The best order of 5 unequal parallel dipoles in a linear harmonic trap

5 classical particles move on the x axis: 3 of kind A (moment q = 1, trap energy 0.5x²), 1 of kind B (moment q = 2, trap energy 0.5x²) and 1 of kind C (moment q = 9, trap energy 0.5x²). A pair at distance r adds qq′/r³. Find the order in the ground state, and enclose its energy E₀.

Bounds, including the cost of other orders, are rounded outwards (lower ones down, upper ones up), and the closest rival's energy down and its slack up. Percentages come from the printed bounds.

Clusters first. Write each trap energy as kx²/2. The k total 5, so Lagrange's identity bounds the trap energy below by Σ_pairs kk′r²/10, and each pair can be minimized alone.
pair | number | energy | best r | minimum
AA | 3 | (1/10)r² + 1/r³ | 1.719 | 0.4924
AB | 3 | (1/10)r² + 2/r³ | 1.974 | 0.6497
AC | 3 | (1/10)r² + 9/r³ | 2.667 | 1.1857
BC | 1 | (1/10)r² + 18/r³ | 3.064 | 1.5646
So E₀ ≥ 8.54. The sum of a triple's three such pair energies has the minimum (certified as below) AAA 1.950 (×1), AAB 2.278 (×3), AAC 3.373 (×3), BAC 3.836 (×3). Each pair lies in 3 triples, and dividing the total by 3 gives E₀ ≥ 10.13. The 5 clusters of 4, divided by 3, give 11.62.

In a fixed order each pair energy is convex in x′ − x, so it lies above its tangent at trial positions, a constant force 3qq′/r⁴. The particles then decouple. With G the net force on one from the others, minimizing kx²/2 − Gx gives E ≥ E_trial − Σ (kx − G)²/(2k) for that whole order. Take BAAAC at −2.4, −1.1, −0.1, 0.9, 2.8. For each later particle, a row gives the distance, the pair energy and the force on that particle.
B₁ | 1.3, 0.91, 2.1008 | 2.3, 0.164, 0.2144 | 3.3, 0.056, 0.0506 | 5.2, 0.128, 0.0739
A₂ | 1, 1, 3 | 2, 0.125, 0.1875 | 3.9, 0.152, 0.1167
A₃ | 1, 1, 3 | 2.9, 0.369, 0.3817
A₄ | 1.9, 1.312, 2.0718
particle | G | kx | slack
B₁ | −2.4397 | −2.4 | 0.00079
A₂ | −1.2034 | −1.1 | 0.0053
A₃ | −0.1673 | −0.1 | 0.0023
A₄ | 1.1663 | 0.9 | 0.035
C₅ | 2.6441 | 2.8 | 0.012
The rows' pair energies sum to 1.258 + 1.277 + 1.369 + 1.312, and the trap adds 7.815. The minimum for BAAAC is therefore in [12.975, 13.032].

trial for BAAAC | lower | upper | gap/E₀
equal spacing 1.3 from −2.6, matched to the equilibrium | −63 | 16 | 606%
equilibrium rounded to 0.1 | 12.975 | 13.032 | 0.44%
equilibrium rounded to 0.01 | 12.995 | 13.029 | 0.26%
equilibrium rounded to 0.001 | 13.027108 | 13.027181 | 0.00056%
Measured from the final upper bound, the cluster bounds leave 34%, 22% and 11%.

The closest rival, ABAAC, taken at −2.5, −1.23, −0.06, 0.96, 2.83, has the unbalanced forces 0.055, −0.125, 0.188, −0.115, −0.003, so it can't go below its energy less its slack, 13.876 − 0.034 = 13.842. Certifying all 10 orders (up to reflection) at their equilibria, in interval arithmetic, took 0.01 s.
rank | order | spacings | E, at least
1 | BAAAC | 1.30, 1.01, 1.01, 1.87 | 13.027177
2 | ABAAC | 1.26, 1.18, 1.01, 1.87 | 13.875
3 | AABAC | 1.09, 1.16, 1.18, 1.88 | 14.22
4 | AAABC | 1.09, 1.00, 1.17, 2.12 | 14.29
5 | ACAAB | 1.73, 1.66, 1.00, 1.29 | 16.55
6 | AAACB | 1.08, 0.99, 1.65, 2.03 | 17.07
7 | ABACA | 1.24, 1.18, 1.67, 1.72 | 17.55
8 | AACAB | 1.08, 1.63, 1.64, 1.29 | 17.71
9 | AABCA | 1.07, 1.14, 1.90, 1.71 | 18.22
10 | AACBA | 1.07, 1.61, 1.88, 1.22 | 19.04
The first equilibrium's energy is at most 13.027178. So 13.027177 ≤ E₀ ≤ 13.027178, and the ground state is BAAAC. Any inequivalent order costs at least 0.84 more, about 6.4% of E₀.